The magnetization curve of a spin-½ Heisenberg strip with two sites, one hexagon and two heptagons per cell

Each cell n ∈ ℤ has spins aₙ and bₙ of length ½ (ħ = 1), and

H = H₀ − h Sᶻ_total, with H₀ = Σₙ [aₙ·bₙ₊₁ + bₙ·aₙ₊₂ + aₙ·aₙ₊₂].

Bound M, the ground state's Sᶻ per cell, for h ≥ 0.

Bounds on energies, M and h are rounded outwards (lower ones down, upper ones up). Widths come from the printed bounds.

Let e(h) be the ground-state energy per cell. At h = 2.4, the translates of

K = a₁·b₂ + b₁·a₃ + a₁·a₃ − 1.2 aᶻ₁ − 1.2 aᶻ₃ − 1.2 bᶻ₁ − 1.2 bᶻ₂

add up to H. The cluster also holds a₂, which this operator leaves free but the sectors count. The lowest sectors of K begin at −1.616 for total Sᶻ = −½ (10 states), −(29 + 10√2)/20 ≈ −2.1571 for ½ (10), −(29 + 10√2)/20 ≈ −2.1571 for 3/2 (5) and −1.65 for 5/2 (1). So e(2.4) ≥ −2.158.

Below, L ≤ e comes in the same way from clusters of up to nine spins, with the best added operator that cancels between translates. These are separate certificates, which are not printed, and L(2.4) = −1.924 improves on the bound from K. A matrix-product state with ⟨H₀⟩ ≤ ε and magnetization m (both rounded safely) gives e ≤ U = ε − hm, rounded up. Reversing all spins shows that M ≥ 0 for h > 0. A ground state at h is a trial state at h′, so (h′ − h)M ≤ U(h) − L(h′), and the best h′ on each side gives the last column. A cluster certificate proves M = 1 for h > 3.272.

h | ε | m | U | L | proved M
0 | −0.9933 | 0 | −0.9933 | −1.098 | within ±0.25
0.3 | −0.9807 | 0.0853 | −1.0062 | −1.111 | 0 to 0.33
0.6 | −0.9442 | 0.1667 | −1.0442 | −1.154 | 0 to 0.42
0.9 | −0.8879 | 0.25 | −1.1129 | −1.217 | 0.01 to 0.51
1.2 | −0.7188 | 0.406 | −1.206 | −1.301 | 0.10 to 0.59
1.5 | −0.592 | 0.5 | −1.342 | −1.416 | 0.20 to 0.65
1.8 | −0.54 | 0.5293 | −1.4927 | −1.564 | 0.31 to 0.69
2.1 | −0.42 | 0.5912 | −1.6615 | −1.734 | 0.40 to 0.73
2.4 | −0.2902 | 0.6489 | −1.8475 | −1.924 | 0.47 to 0.79
2.7 | −0.1172 | 0.7166 | −2.052 | −2.121 | 0.54 to 0.83
3 | 0.1527 | 0.8109 | −2.28 | −2.318 | 0.60 to 0.90
3.3 | 0.75 | 1 | −2.55 | −2.55 | 1

The trial magnetization rises at every step of this grid until it saturates.

At h = 1.5, the rows 0.6 and 2.4 give (−1.154 + 1.342)/0.9 ≤ M ≤ (−1.342 + 1.924)/0.9. That interval depends on the cluster (a run of sites in the order a₁, b₁, a₂, …) as follows. The row a₁…a₃ beats the −2.158 of K on the same cluster, because K has only simple weights and no other added operator.

best of up to three clusters of each length, by the sum of both L | L(0.6) | L(2.4) | M(1.5) | width, as a part of saturation | time
a₁…a₃ | −1.547 | −2.057 | 0 to 0.80 | 80% | 0.06 s
a₁…b₃ | −1.546 | −2.05 | 0 to 0.79 | 79% | 0.09 s
a₁…a₄ | −1.318 | −2.044 | 0.02 to 0.78 | 76% | 0.2 s
a₁…b₄ | −1.209 | −2.044 | 0.14 to 0.78 | 64% | 0.4 s
first table (up to 9 spins) | −1.154 | −1.924 | 0.20 to 0.65 | 45% | 3 s

The rounded table can't prove an exactly flat plateau, but it limits how wide one can be. A state of magnetization M has ⟨H₀⟩ ≥ L + hM for every row of the first table. To be a ground state it must lie at or below every trial energy, which is possible only between the fields listed here for chosen values of M.

M | ⟨H₀⟩ ≥ | lowest h | highest h
0 | −1.098 | 0 | (−0.8879 + 1.098)/0.25 ≤ 0.85
1/2 | −0.664 | (−0.664 + 0.8879)/(0.5 − 0.25) ≥ 0.89 | (−0.2902 + 0.664)/(0.6489 − 0.5) ≤ 2.52